Ground-state bootstrap of two coupled Kerr oscillators with two-photon driving

Bosonic modes a and b have, with no cut-off on the number of quanta,
  H = a†²a² − a†a − 2(a†² + a²) + 2b†²b² − 2b†b − 0.25(b†² + b²) − 0.5(a†b†a + a†ab).
Bound its lowest eigenvalue E₀ on both sides.

Bounds, including derived ones, are rounded outwards (lower ones down, upper ones up). Widths and growth factors come from the printed numbers, and keep two significant digits.

Means are taken in a ground state, averaged over a → −a and complex conjugation, so they are real. The equations of motion are
  [a, H] = 2a†a² − 0.5b†a − 0.5ab − 4a† − a
  [b, H] = 4b†b² − 0.5a†a − 0.5b† − 2b
Stationarity, ⟨[O, H]⟩ = 0, gives
  O = b: 4⟨b†b²⟩ − 0.5⟨a†a⟩ − 2.5⟨b⟩ = 0
  O = a²: 4⟨a†a³⟩ − ⟨a²b⟩ − ⟨b†a²⟩ − 8⟨a†a⟩ − 4 = 0
  O = b²: 8⟨b†b³⟩ − ⟨a†ab⟩ − ⟨b†b⟩ − 0.5 = 0
  O = a†ab: 4⟨a†b†ab²⟩ − 0.5⟨a†²a²⟩ + 4⟨a²b⟩ − 4⟨b†a²⟩ − 2.5⟨a†ab⟩ − 0.5⟨a†a⟩ = 0
No operator lowers the ground energy, so ⟨O†[H, O]⟩ ≥ 0:
  O = a: −2⟨a†²a²⟩ + ⟨a†ab⟩ + 4⟨a²⟩ + ⟨a†a⟩ ≥ 0
  O = a†: 2⟨a†²a²⟩ − ⟨a†ab⟩ − 4⟨a²⟩ + 3⟨a†a⟩ − ⟨b⟩ − 1 ≥ 0
  O = b: −4⟨b†²b²⟩ + 0.5⟨a†ab⟩ + 0.5⟨b²⟩ + 2⟨b†b⟩ ≥ 0
  O = b†: 4⟨b†²b²⟩ − 0.5⟨a†ab⟩ − 0.5⟨b²⟩ + 6⟨b†b⟩ − 2 ≥ 0
  O = a†a: 8⟨a²⟩ ≥ 0
  O = a†b: 2⟨a†²b†a²b⟩ − 4⟨a†b†²ab²⟩ + 0.5⟨a†²a²b⟩ − ⟨a†b†ab²⟩ − 4⟨b†a²b⟩ + 0.5⟨a†ab²⟩ + 5⟨a†b†ab⟩ − 4⟨b†²b²⟩ + ⟨a†ab⟩ − ⟨b†b²⟩ + 0.5⟨b²⟩ + ⟨b†b⟩ ≥ 0

For a short certificate, H equals −10.7 + v†Gv, where the positive pivots of G's Gaussian elimination show that it is a sum of squares:
  v = (a², b†b, a†a, a†², b, b†, 1), G = [0.5324, 0.021, 0.137, 0, −0.061, −0.103, −1.87; 0.021, 2, 0, −0.021, 0.889, −0.889, −2.59; 0.137, 0, 0.418, −0.137, −0.332, −0.168, −0.8082; 0, −0.021, −0.137, 0.0496, 0.103, 0.061, 0.144; −0.061, 0.889, −0.332, 0.103, 0.708, −0.25, −0.69; −0.103, −0.889, −0.168, 0.061, −0.25, 0.472, 1.579; −1.87, −2.59, −0.8082, 0.144, −0.69, 1.579, 10.1288], pivots ≈ 0.53, 2.0, 0.38, 3.0×10⁻⁴, 0.046, 0.0014, 0.015
So E₀ ≥ −10.7.

By themselves, squares O†O with O above degree 2 add nothing, since their leading terms can't cancel. They count in the rows that impose both ⟨O†O⟩ ≥ 0 and ⟨O†[H, O]⟩ ≥ 0. The table has the least and greatest ⟨H⟩ that the constraints allow, for all O up to a degree, from exactly checked semidefinite duals. The width between them is relative to 0.927, the best upper bound's gain over the best coherent state, whose energy is about −9.5.

constraints | free moments | lower | upper | width | seconds
squares only | 21 | −10.639 | none | — | 0.03
both, degree 2 | 30 | −10.639 | −3.216 | 8.0 | 0.09
both, degree 3 | 67 | −10.562 | −9.234 | 1.4 | 0.5
both, degree 4 | 124 | −10.427328 | −10.4223 | 0.0054 | 4
both, degree 5 | 205 | −10.427305449 | −10.42670 | 6.5×10⁻⁴ | 38

A trial state with 30 oscillator states a mode gives E₀ ≤ −10.427305448. With constraints left out at degree 4, each bound's distance from the opposite end of the best interval, [−10.427305449, −10.427305448], grows by the factor in brackets:

restriction | lower | upper
O above degree 2 only annihilates | −10.597 (×7500) | −7.296 (×630)
O above degree 2 has at most one creation operator | −10.4329 (×250) | −10.249 (×36)
no O above degree 2 mixes modes | −10.4373 (×440) | −10.162 (×53)
⟨O†[H, O]⟩ ≥ 0 only to degree 3, stationarity kept | −10.42760 (×13) | −10.411 (×3.3)
⟨O†O⟩ only to degree 3 | −10.456 (×1300) | −10.308 (×24)

With ⟨H⟩ at most the trial state's energy, the constraints bound other means, beside uncertified values.

mean of | certified at degree 4 | an optimum with squares only
a†a | [3.10358, 3.10440] | 3.16
b†b | [1.28374, 1.28383] | 1.30
a†²a² | [9.0210, 9.0231] | 8.86
a†² + a² | [5.95762, 5.95795] | 5.90
a†b†ab | [4.0627, 4.0640] | 4.16

The best coherent state, rounded to a = 1.7 and b = 1, gives E₀ ≤ −9.487. The ratio ⟨a†²a²⟩/⟨a†a⟩² is in [0.9360, 0.9368], so the number distribution is narrower than Poisson's. The covariance of a†a and b†b is positive, in [0.0771, 0.0799].